E⊗e Jahn–Teller model with spin–orbit splitting and split frequencies: which of two sectors lies lower

A doublet (σz = ±1, σ₊ = σ₋† = |↑⟩⟨↓|) couples to the two circular components a and b of an untruncated vibration. In units of a's quantum,
H = a†a + 1.25b†b + σz + 0.6(aσ₊ + a†σ₋) + 0.6(b†σ₊ + bσ₋).
E₁ is the lowest energy among the states that H connects to |0,0,↑⟩ (no quanta in a, none in b), and E₂ the same for |0,1,↓⟩. Enclose E₂ − E₁.

Bounds are rounded outwards (lower ones down, upper ones up), and pivots are rounded down. Gaps come from the printed numbers.

First sector. bσ₋ annihilates |0,0,↑⟩, and a†σ₋ and b†σ₊ alternately generate |0,0,↑⟩, |1,0,↓⟩, |1,1,↑⟩, |2,1,↓⟩, |2,2,↑⟩, …. In this chain d(n) = ⟨n|H|n⟩ and β(n) = ⟨n−1|H|n⟩², counting sites from 0.
|j,j,↑⟩: d(2j) = j + 1.25j + 1 = 2.25j + 1, β(2j) = 0.36j.
|j+1,j,↓⟩: d(2j+1) = (j+1) + 1.25j − 1 = 2.25j, β(2j+1) = 0.36(j+1).
Thus d = 1, 0, 3.25, 2.25, 5.5, 4.5, 7.75, 6.75, … and β = 0, 0.36, 0.36, 0.72, 0.72, 1.08, 1.08, 1.44, ….

Second sector. aσ₊ annihilates |0,1,↓⟩, and b†σ₊ and a†σ₋ alternately generate |0,1,↓⟩, |0,2,↑⟩, |1,2,↓⟩, |1,3,↑⟩, |2,3,↓⟩, ….
|j,j+1,↓⟩: d(2j) = j + 1.25(j+1) − 1 = 2.25j + 0.25, β(2j) = 0.36j.
|j,j+2,↑⟩: d(2j+1) = j + 1.25(j+2) + 1 = 2.25j + 3.5, β(2j+1) = 0.36(j+2).
Thus d = 0.25, 3.5, 2.5, 5.75, 4.75, 8, 7, 10.25, … and β = 0, 0.72, 0.36, 1.08, 0.72, 1.44, 1.08, 1.8, ….

In the first sector, ψ = (22, −50, 9, −3) has Σψ² = 3074 and Σdψ² = 484 + 263.25 + 20.25 = 767.5, and the links subtract 2(1100√0.36 + 450√0.36 + 27√0.72) ≥ 1905.8, so ⟨H⟩ ≤ (767.5 − 1905.8)/3074 ≤ −0.37. For any weight q > 0, a link can lower the energy by at most qψ(n)² + (β/q)ψ(n−1)², by a completed square. So H ≥ diag R, with R(n) = d(n) − q(n) − β(n+1)/q(n+1) and q(0) = 0. In the second sector, q(2j) = 1.6j and q(2j+1) = 1.6(j+2) give
R(2j) = 2.25j + 0.25 − 1.6j − 0.225 = 0.65j + 0.025,
R(2j+1) = 2.25j + 3.5 − 1.6(j+2) − 0.225 = 0.65j + 0.075.
Beyond site 3, R(n) ≥ R(4) = 1.325 ≥ x = 0.031, so there the pivots of H − x, eliminated inwards by p(n) = d(n) − x − β(n+1)/p(n+1), are at least q(n). From q(4) = 3.2, rounding down:
p(3): 5.719 − 0.72/3.2 → 5.494
p(2): 2.469 − 1.08/5.494 → 2.272
p(1): 3.469 − 0.36/2.272 → 3.31
p(0): 0.219 − 0.72/3.31 → 0.001
All are positive, so E₂ ≥ 0.031 > −0.37 ≥ E₁.

Conversely, for E₂, ψ = (20, −5, 1) has Σψ² = 426 and Σdψ² = 100 + 87.5 + 2.5 = 190, and the links subtract 2(100√0.72 + 5√0.36) ≥ 175.7, so ⟨H⟩ ≤ (190 − 175.7)/426 ≤ 0.034. For E₁, q(2j) = 2j and q(2j+1) = 1.2(j+1) give
R(2j) = 2.25j + 1 − 2j − 0.3 = 0.25j + 0.7,
R(2j+1) = 2.25j − 1.2(j+1) − 0.18 = 1.05j − 1.38.
Beyond site 3, R(n) ≥ R(5) = 0.72 ≥ x = −0.372, and from q(4) = 4:
p(3): 2.622 − 0.72/4 → 2.442
p(2): 3.622 − 0.72/2.442 → 3.327
p(1): 0.372 − 0.36/3.327 → 0.263
p(0): 1.372 − 0.36/0.263 → 0.003
Hence 0.401 ≤ E₂ − E₁ ≤ 0.034 + 0.372 = 0.406.

With more digits, and the two gaps' sum relative to the splitting of about 0.403:
last site kept | E₁ | E₂ | both gaps/splitting | decided | time
1 | [−0.44, −0.28] | [0.028, 0.042] | 0.43 | yes | 5 ms
2 | [−0.3710, −0.3636] | [0.03229, 0.03319] | 0.021 | yes | 7 ms
3 | [−0.37086, −0.37031] | [0.032415, 0.032449] | 0.0014 | yes | 6 ms
4 | [−0.370694, −0.370673] | [0.0324254, 0.0324266] | 5.5e-5 | yes | 6 ms
So 0.403098 ≤ E₂ − E₁ ≤ 0.403121 from the last row, against 0.25 without the coupling. The last row's upper states have ⟨a†a⟩ ≈ 0.847, ⟨b†b⟩ ≈ 0.0296 and ⟨σz⟩ ≈ −0.635, against ⟨a†a⟩ ≈ 0.00444, ⟨b†b⟩ ≈ 1.07 and ⟨σz⟩ ≈ −0.877 (uncertified).

With the couplings scaled by λ:
λ | E₂ − E₁
0.25 | [0.264, 0.265]
0.5 | [0.303, 0.304]
0.75 | [0.353, 0.354]
1 | [0.403, 0.404]
1.25 | [0.447, 0.448]
1.5 | [0.484, 0.485]
2 | [0.529, 0.530]